Lattice gas on the triangular bilayer, with V₁, V₁′, V₃ and W

The infinite triangular bilayer consists of the integer points (x, y, z) with z = 0 or 1, with metric R² = x² + xy + y² + z². Each site has an occupation n = 0 or 1, and H = Σ V nᵢnⱼ + Σ W nᵢnⱼnₖ, counting each pair once, with couplings labelled by symmetry class. W acts on every image of the equilateral triangle (0,0,0), (1,0,0), (0,1,0) (2 per site).

class | R² | example | pairs per site
1 | 1 | (0,0,0) to (1,0,0), Δz = 0 | 3
1′ | 1 | (0,0,0) to (0,0,1), Δz = ±1 | 1/2
3 | 3 | (0,0,0) to (1,1,0) | 3

Bound the least energy per site E₀ at each density θ from 0 to 1, for (V₁, V₁′, V₃, W) = (6, 1, −3, −2), (20, 11, 3, −2), (8, 1, 2, 3), (6, 4, 3, −1) and (20, 3, 21, 8).

With spatial averages θ = ⟨n⟩, P = ⟨nᵢnⱼ⟩ and T = ⟨nᵢnⱼnₖ⟩, the energy per site is E = 3V₁P₁ + (1/2)V₁′P₁′ + 3V₃P₃ + 2WT. An inequality that holds in every state of a small cluster can be averaged over all the cluster's symmetry images. That makes it a linear constraint on these moments in any configuration, periodic or not. Below, a, b, c, … are the values on a cluster's sites, in order, and brackets give the classes of their pairs. Coexisting domains of two structures attain the chord between their points (θ, E). Kanamori's method proves a chord to be E₀ by writing E minus the chord as a sum of nonnegative terms.

For (6, 1, −3, −2), E = 18P₁ + (1/2)P₁′ − 9P₃ − 4T. A search of periodic cells suggests these structures, with moments (θ, P₁, P₁′, P₃, T):
I: the empty lattice; (0, 0, 0, 0, 0); E = 0
II: particles only where x − y + z ≡ 0 mod 3 (6-site cell); (1/3, 0, 0, 1/3, 0); E = −3
III: particles only at (0,0,0), (1,0,1), (0,1,1), with periods (1,1,0), (−1,2,0) (6-site cell); (1/2, 1/6, 0, 1/2, 0); E = −3/2
IV: vacancies only where x − y + z ≡ 0 mod 3 (6-site cell); (2/3, 1/3, 1/3, 2/3, 0); E = 1/6
V: the full lattice; (1, 1, 1, 1, 1); E = 11/2

On the pair a (0,0,0), b (1,1,0) [in class 3], L₁ = ⟨b(1−a)⟩ = θ − P₃ ≥ 0.
On the equilateral triangle a (0,0,0), b (1,0,0), c (0,1,0) [all pairs in class 1; abc in T], ⟨ab(1−c) + ac(1−b) + bc(1−a)⟩ = 3P₁ − 3T, so L₂ = P₁ − T ≥ 0.
Chord I–II is exact, as E + 9θ = 9L₁ + 4L₂ + 14P₁ + (1/2)P₁′ ≥ 0.
On the sites of L₂, L₃ = ⟨(1−a)(1−b)(1−c)⟩ = 1 − 3θ + 3P₁ − T ≥ 0.
Chord II–III is exact, as E − (9θ − 6) = 9L₁ + 6L₃ + (1/2)P₁′ + 2T ≥ 0.
On (0,0,0), (0,0,1) [in class 1′], L₄ = ⟨(1−a)(1−b)⟩ = 1 − 2θ + P₁′ ≥ 0.
Chord III–IV is exact, as E − (10θ − 13/2) = 9L₁ + 6L₃ + (1/2)L₄ + 2T ≥ 0.
On (0,0,0), (1,0,0) [in class 1], L₅ = ⟨(1−a)(1−b)⟩ = 1 − 2θ + P₁ ≥ 0.
Chord IV–V is exact, as E − (16θ − 21/2) = 9L₁ + 4L₃ + (1/2)L₄ + 6L₅ ≥ 0.

So at chemical potential μ the ground state has θ = 1/3 for −9 < μ < 9, θ = 1/2 for 9 < μ < 10 and θ = 2/3 for 10 < μ < 16. A linear program at fixed θ also bounds E₀, starting from the range that the one-site moment leaves each term alone (Fréchet's inequalities). The table gives its bound at the θ of II, III and IV as larger clusters are admitted, and the worst gap there, relative to the 211/54 by which II beats a random arrangement with the same θ, which has E = 49/54.

θ | 1/3 | 1/2 | 2/3 | gap
each term alone (Fréchet) | −13/3 | −13/2 | −5/2 | 128%
plus L on ≤ 3 sites | −3 | −3/2 | 1/6 | 0

For (20, 11, 3, −2), E = 60P₁ + (11/2)P₁′ + 9P₃ − 4T. The candidates are:
I: θ = 0, E = 0
VI: particles only at (0,0,0), (1,1,1), with periods (2,0,0), (0,2,0) (8-site cell); (1/4, 0, 0, 0, 0); E = 0
II: θ = 1/3, E = 3
VII: particles only where y + z ≡ 0 mod 2 (4-site cell); (1/2, 1/6, 0, 1/6, 0); E = 23/2
IV: θ = 2/3, E = 167/6
VIII: vacancies only at (0,0,0), (1,1,1), with periods (2,0,0), (0,2,0) (8-site cell); (3/4, 1/2, 1/2, 1/2, 1/4); E = 145/4
V: θ = 1, E = 141/2

Chord I–VI is exact, as E = 4L₂ + 56P₁ + (11/2)P₁′ + 9P₃ ≥ 0.
On the rhombus a (0,0,0), b (1,0,0), c (0,1,0), d (1,1,0) [ab, ac, bc, bd, cd in class 1; ad in 3], the integer N = a+b+c+d has ⟨N⟩ = 4θ and ⟨N²⟩ = 4θ + 10P₁ + 2P₃, so (N−1)(N−2) ≥ 0 gives L₆ = 1 − 4θ + 5P₁ + P₃ ≥ 0.
Chord VI–II is exact, as E − (36θ − 9) = 4L₂ + 9L₆ + 11P₁ + (11/2)P₁′ ≥ 0.
Chord II–VII is exact, as E − (51θ − 14) = 5L₃ + 9L₆ + (11/2)P₁′ + T ≥ 0.
On the sites of L₆, N = a+b+c+d has ⟨N⟩ = 4θ and ⟨N²⟩ = 4θ + 10P₁ + 2P₃, so (N−2)(N−3) ≥ 0 gives L₇ = 3 − 8θ + 5P₁ + P₃ ≥ 0.
Chord VII–IV is exact, as E − (98θ − 75/2) = 5L₃ + (11/2)L₄ + 9L₇ + T ≥ 0.
Chord IV–VIII is exact, as E − (101θ − 79/2) = 4L₃ + (11/2)L₄ + 3L₅ + 9L₇ ≥ 0.
On the sites of L₁, L₈ = ⟨(1−a)(1−b)⟩ = 1 − 2θ + P₃ ≥ 0.
Chord VIII–V is exact, as E − (137θ − 133/2) = 4L₃ + (11/2)L₄ + 48L₅ + 9L₈ ≥ 0.
So θ = 1/4 for 0 < μ < 36, θ = 1/3 for 36 < μ < 51, θ = 1/2 for 51 < μ < 98, θ = 2/3 for 98 < μ < 101 and θ = 3/4 for 101 < μ < 137. At θ = 1/2 the linear program's bound, with Fréchet's inequalities always kept, drops from 23/2 to 101/10 without L₃. No other single L matters there.

For (8, 1, 2, 3), E = 24P₁ + (1/2)P₁′ + 6P₃ + 6T. The candidates are:
I: θ = 0, E = 0
VI: θ = 1/4, E = 0
VII: θ = 1/2, E = 5
IV: θ = 2/3, E = 73/6
VIII: θ = 3/4, E = 67/4
V: θ = 1, E = 73/2

Chord I–VI is exact, as E = 24P₁ + (1/2)P₁′ + 6P₃ + 6T ≥ 0.
On the centred triangle a (1,−1,0), b (−1,0,0), c (0,0,0), d (0,1,0) [ac, bc, cd in 1; ab, ad, bd in 3], N = a+b+c+d has ⟨N⟩ = 4θ and ⟨N²⟩ = 4θ + 6P₁ + 6P₃, so (N−1)(N−2) ≥ 0 gives L₉ = 1 − 4θ + 3P₁ + 3P₃ ≥ 0.
Chord VI–VII is exact, as E − (20θ − 5) = (9/2)L₆ + (1/2)L₉ + (1/2)P₁′ + 6T ≥ 0.
On the rhombus a (0,0,0), b (1,0,0), c (0,1,0), d (1,1,0) [bc in 1; ad in 3; abc, bcd in T], L₁₀ = ⟨abcd + (1−a)(1−c)(1−d) + c(1−a)(1−b)(1−d)⟩ = 1 − 2θ − P₁ + P₃ + 2T ≥ 0.
Chord VII–IV is exact, as E − (43θ − 33/2) = (1/2)L₄ + 5L₇ + L₁₀ + 4T ≥ 0.
Chord IV–VIII is exact, as E − (55θ − 49/2) = (1/2)L₄ + 12L₅ + 3L₇ + 3L₁₀ ≥ 0.
On the sites of L₂, ⟨a(1−b)(1−c) + b(1−a)(1−c) + c(1−a)(1−b)⟩ = 3θ − 6P₁ + 3T, so L₁₁ = θ − 2P₁ + T ≥ 0.
Chord VIII–V is exact, as E − (79θ − 85/2) = (1/2)L₄ + 36L₅ + 6L₈ + 6L₁₁ ≥ 0.
So θ = 1/4 for 0 < μ < 20, θ = 1/2 for 20 < μ < 43, θ = 2/3 for 43 < μ < 55 and θ = 3/4 for 55 < μ < 79.

For (6, 4, 3, −1), E = 18P₁ + 2P₁′ + 9P₃ − 2T. The candidates are:
I: θ = 0, E = 0
VI: θ = 1/4, E = 0
VII: θ = 1/2, E = 9/2
VIII: θ = 3/4, E = 14
V: θ = 1, E = 27

Chord I–VI is exact, as E = 2L₂ + 16P₁ + 2P₁′ + 9P₃ ≥ 0.
On the rhombus a (0,0,0), b (1,0,0), c (0,1,0), d (1,1,0) [ab, ac, bc, bd, cd in 1; ad in 3; abc, bcd in T], L₁₂ = ⟨abd + acd(1−b) + (1−a)(1−b)(1−c)(1−d)⟩ = 1 − 4θ + 5P₁ + P₃ − 2T ≥ 0.
Chord VI–VII is exact, as E − (18θ − 9/2) = (5/4)L₆ + (9/4)L₉ + L₁₂ + 2P₁′ ≥ 0.
On the sites of L₉, N = a+b+c+d has ⟨N⟩ = 4θ and ⟨N²⟩ = 4θ + 6P₁ + 6P₃, so (N−2)(N−3) ≥ 0 gives L₁₃ = 3 − 8θ + 3P₁ + 3P₃ ≥ 0.
Chord VII–VIII is exact, as E − (38θ − 29/2) = 2L₃ + 2L₄ + (3/4)L₇ + (11/4)L₁₃ ≥ 0.
Chord VIII–V is exact, as E − (52θ − 25) = 2L₃ + 2L₄ + 12L₅ + 9L₈ ≥ 0.
So θ = 1/4 for 0 < μ < 18, θ = 1/2 for 18 < μ < 38 and θ = 3/4 for 38 < μ < 52.

For (20, 3, 21, 8), E = 60P₁ + (3/2)P₁′ + 63P₃ + 16T. The candidates are:
I: θ = 0, E = 0
VI: θ = 1/4, E = 0
IX: particles only where y + z ≡ 0 mod 3 (6-site cell); (1/3, 1/9, 0, 0, 0); E = 20/3
VII: θ = 1/2, E = 41/2
VIII: θ = 3/4, E = 265/4
V: θ = 1, E = 281/2

Chord I–VI is exact, as E = 60P₁ + (3/2)P₁′ + 63P₃ + 16T ≥ 0.
Chord VI–IX is exact, as E − (80θ − 20) = 20L₉ + (3/2)P₁′ + 3P₃ + 16T ≥ 0.
On (2,0,0), (0,1,0), (1,2,0) [all pairs in class 3], (a+b+c−1)(a+b+c−2) ≥ 0 gives L₁₄ = 1 − 3θ + 3P₃ ≥ 0.
Chord IX–VII is exact, as E − (83θ − 21) = 20L₉ + L₁₄ + (3/2)P₁′ + 16T ≥ 0.
Chord VII–VIII is exact, as E − (183θ − 71) = (3/2)L₄ + (13/4)L₇ + 8L₁₀ + (69/4)L₁₃ ≥ 0.
Chord VIII–V is exact, as E − (297θ − 313/2) = (3/2)L₄ + 92L₅ + 63L₈ + 16L₁₁ ≥ 0.
So θ = 1/4 for 0 < μ < 80, θ = 1/3 for 80 < μ < 83, θ = 1/2 for 83 < μ < 183 and θ = 3/4 for 183 < μ < 297.

The searches whose results were kept took 0.7 s.